Order of two Bloch levels at A in a hexagonal lattice with space group P6̄m2

A particle in the infinite continuum has H = −∇² + V, with

V = 0.3 C₁ + 0.2 C₂ + 0.1 C₃
C₁ = cos z
C₂ = [cos x + cos y + cos(x − y)] cos z
C₃ = [sin x − sin y − sin(x − y)] cos z

The coordinates are the phases bᵢ·r of the cell's reciprocal basis, so ∇² = ∂x² + ∂x∂y + ∂y² + 0.5∂z², with energies in units of ħ²b₁²/2m. Reciprocal vectors G = (h, j, l) have integer entries, and |G|² = h² + hj + j² + 0.5l².

At Bloch vector k = (0, 0, 1/2), sector A is even under (x, y, z) → (−x + y, −x, −z) and (x, x − y, z). Sector B is even under (−x + y, y, z), and odd under (−y, x − y, −z). Bound their lowest levels, E_A and E_B, and Δ = E_B − E_A.

Bounds are rounded outwards (lower ones down, upper ones up). Percentages, and bounds on Δ for this V, come from the printed numbers.

Term by term V ≥ −(0.3×1 + 0.2×3 + 0.1×3) = −1.2, and subdividing the cell proves V ≥ v = −0.901.

Sector A has symmetrized waves of kinetic energy 0.125, 1.125, 1.125, …, of which nine are needed.

function | kinetic energy t | mean square
f₁ = cos(z/2) | 0.125 | 1/2
f₂ = [cos x + cos y + cos(x − y)] cos(z/2) | 1.125 | 3/4
f₃ = [sin x − sin y − sin(x − y)] cos(z/2) | 1.125 | 3/4
f₄ = cos(3z/2) | 1.125 | 1/2
f₅ = [cos x + cos y + cos(x − y)] cos(3z/2) | 2.125 | 3/4
f₆ = [sin x − sin y − sin(x − y)] cos(3z/2) | 2.125 | 3/4
f₇ = cos(5z/2) | 3.125 | 1/2
f₈ = [cos x + cos y + cos(x − y)] cos(5z/2) | 4.125 | 3/4
f₉ = [sin x − sin y − sin(x − y)] cos(5z/2) | 4.125 | 3/4

C₁f₁ = (1/2) f₁ + (1/2) f₄
C₂f₁ = (1/2) f₂ + (1/2) f₅
C₃f₁ = (1/2) f₃ + (1/2) f₆
Vf₁ = 0.15 f₁ + 0.1 f₂ + 0.05 f₃ + 0.15 f₄ + 0.1 f₅ + 0.05 f₆
C₁f₄ = (1/2) f₁ + (1/2) f₇
C₂f₄ = (1/2) f₂ + (1/2) f₈
C₃f₄ = (1/2) f₃ + (1/2) f₉
Vf₄ = 0.15 f₁ + 0.1 f₂ + 0.05 f₃ + 0.15 f₇ + 0.1 f₈ + 0.05 f₉

So f₁ has energy θ = 0.125 + 0.15 = 0.275, and squared couplings (after normalization) w₂ = 0.1²×(3/2) = 0.015, w₃ = 0.05²×(3/2) = 0.00375, w₄ = 0.15² = 0.0225, w₅ = 0.1²×(3/2) = 0.015 and w₆ = 0.05²×(3/2) = 0.00375. Orthogonal to f₁ and f₄, H ≥ t + v ≥ 1.125 − 0.901 = 0.224. So E = 0.103 is a lower bound if the Schur complement of H − E on f₁ and f₄ is nonnegative. Each other function lowers that by at most the product of its couplings over t + v − E, which leaves 1/2 × [[a, b], [b, c]], with
a = 0.172 − 0.01875/0.121 − 0.01875/1.121 ≥ 0.0003
c = 1.022 − 0.01875/0.121 − 0.0225/2.121 − 0.01875/3.121 ≥ 0.8504
|b| = |0.15 − 0.01875/0.121| ≤ 0.005
As a > 0 and ac ≥ b², E_A ≥ 0.103. From above, f₁ + u f₄ has energy (0.275 + 0.3 u + 1.125 u²)/(1 + u²), and u = −0.17 gives E_A ≤ 0.250.

Sector B starts at t = 0.125, 1.125, 1.125, …, of which nine are needed.

function | t | mean square
g₁ = sin(z/2) | 0.125 | 1/2
g₂ = [sin x − sin y − sin(x − y)] sin(z/2) | 1.125 | 3/4
g₃ = [cos x + cos y + cos(x − y)] sin(z/2) | 1.125 | 3/4
g₄ = sin(3z/2) | 1.125 | 1/2
g₅ = [sin x − sin y − sin(x − y)] sin(3z/2) | 2.125 | 3/4
g₆ = [cos x + cos y + cos(x − y)] sin(3z/2) | 2.125 | 3/4
g₇ = sin(5z/2) | 3.125 | 1/2
g₈ = [sin x − sin y − sin(x − y)] sin(5z/2) | 4.125 | 3/4
g₉ = [cos x + cos y + cos(x − y)] sin(5z/2) | 4.125 | 3/4

C₁g₁ = −(1/2) g₁ + (1/2) g₄
C₂g₁ = −(1/2) g₃ + (1/2) g₆
C₃g₁ = −(1/2) g₂ + (1/2) g₅
Vg₁ = −0.15 g₁ − 0.05 g₂ − 0.1 g₃ + 0.15 g₄ + 0.05 g₅ + 0.1 g₆
C₁g₄ = (1/2) g₁ + (1/2) g₇
C₂g₄ = (1/2) g₃ + (1/2) g₉
C₃g₄ = (1/2) g₂ + (1/2) g₈
Vg₄ = 0.15 g₁ + 0.05 g₂ + 0.1 g₃ + 0.15 g₇ + 0.05 g₈ + 0.1 g₉

Here θ = 0.125 − 0.15 = −0.025, and w₂ = 0.05²×(3/2) = 0.00375, w₃ = 0.1²×(3/2) = 0.015, w₄ = 0.15² = 0.0225, w₅ = 0.05²×(3/2) = 0.00375 and w₆ = 0.1²×(3/2) = 0.015. Keeping g₁ and g₄, with E = −0.128 below 1.125 − 0.901:
a = 0.103 − 0.01875/0.352 − 0.01875/1.352 ≥ 0.0358
c = 1.253 − 0.01875/0.352 − 0.0225/2.352 − 0.01875/3.352 ≥ 1.1845
|b| = |0.15 + 0.01875/0.352| ≤ 0.2033
As a > 0 and ac ≥ b², E_B ≥ −0.128. From above, g₁ + u g₄ has energy (−0.025 + 0.3 u + 1.125 u²)/(1 + u²), and u = −0.13 gives E_B ≤ −0.044.

So far −0.378 ≤ Δ ≤ −0.147, which already puts B lower. Now let P project on a sector's n functions of least kinetic energy, listed above or not. Ritz's upper bound ignores the rest. Schur's lower bound keeps the couplings to them, but lowers V to −0.901 among them. Aronszajn's lowers W = V + 0.901 ≥ 0 to WP(PWP)⁻¹PW, and also bounds the second level, which Temple's inequality needs.

sector | n | Ritz (upper) | Schur | Aronszajn | Temple | (upper − best lower)/splitting | time
A | 1 | 0.28 | 0.03 | 0.06 | no bound | 71% | 5 ms
A | 4 | 0.238 | 0.222 | 0.222 | 0.216 | 5.2% | 4 ms
A | 13 | 0.228823 | 0.228800 | 0.228801 | 0.228688 | 0.0071% | 6 ms
A | 35 | 0.22880421 | 0.22880419 | 0.22880419 | 0.22880412 | 6.5×10⁻⁶% | 6 ms
B | 1 | −0.02 | −0.15 | −0.14 | −0.27 | 39% | 5 ms
B | 4 | −0.067 | −0.090 | −0.088 | −0.102 | 6.8% | 4 ms
B | 13 | −0.080919 | −0.080970 | −0.080969 | −0.081197 | 0.016% | 5 ms
B | 35 | −0.08096307 | −0.08096309 | −0.08096309 | −0.08096319 | 6.5×10⁻⁶% | 7 ms

Hence −0.30976730 ≤ Δ ≤ −0.30976726, and B is lower. Among all the levels at this k (uncertified), E_A is band 2 and E_B is band 1.

First-order perturbation theory gives Δ = −0.3. Second order gives 0.275 − 0.04125/1 − 0.01875/2 ≈ 0.2244 for A, which is provably too low, by about 1.4% of |Δ|. For B it gives −0.025 − 0.04125/1 − 0.01875/2 ≈ −0.0756, which is provably too high, by about 1.7% of |Δ|.

With λV in place of V, second order predicts Δ ≈ −0.3 λ.

λ | predicted | certified Δ
−1 | 0.300 | [0.309, 0.310]
0.25 | −0.0750 | [−0.0752, −0.0751]
0.5 | −0.150 | [−0.152, −0.151]
1 | −0.300 | [−0.310, −0.309]
2 | −0.600 | [−0.666, −0.665]
4 | −1.20 | [−1.41, −1.40]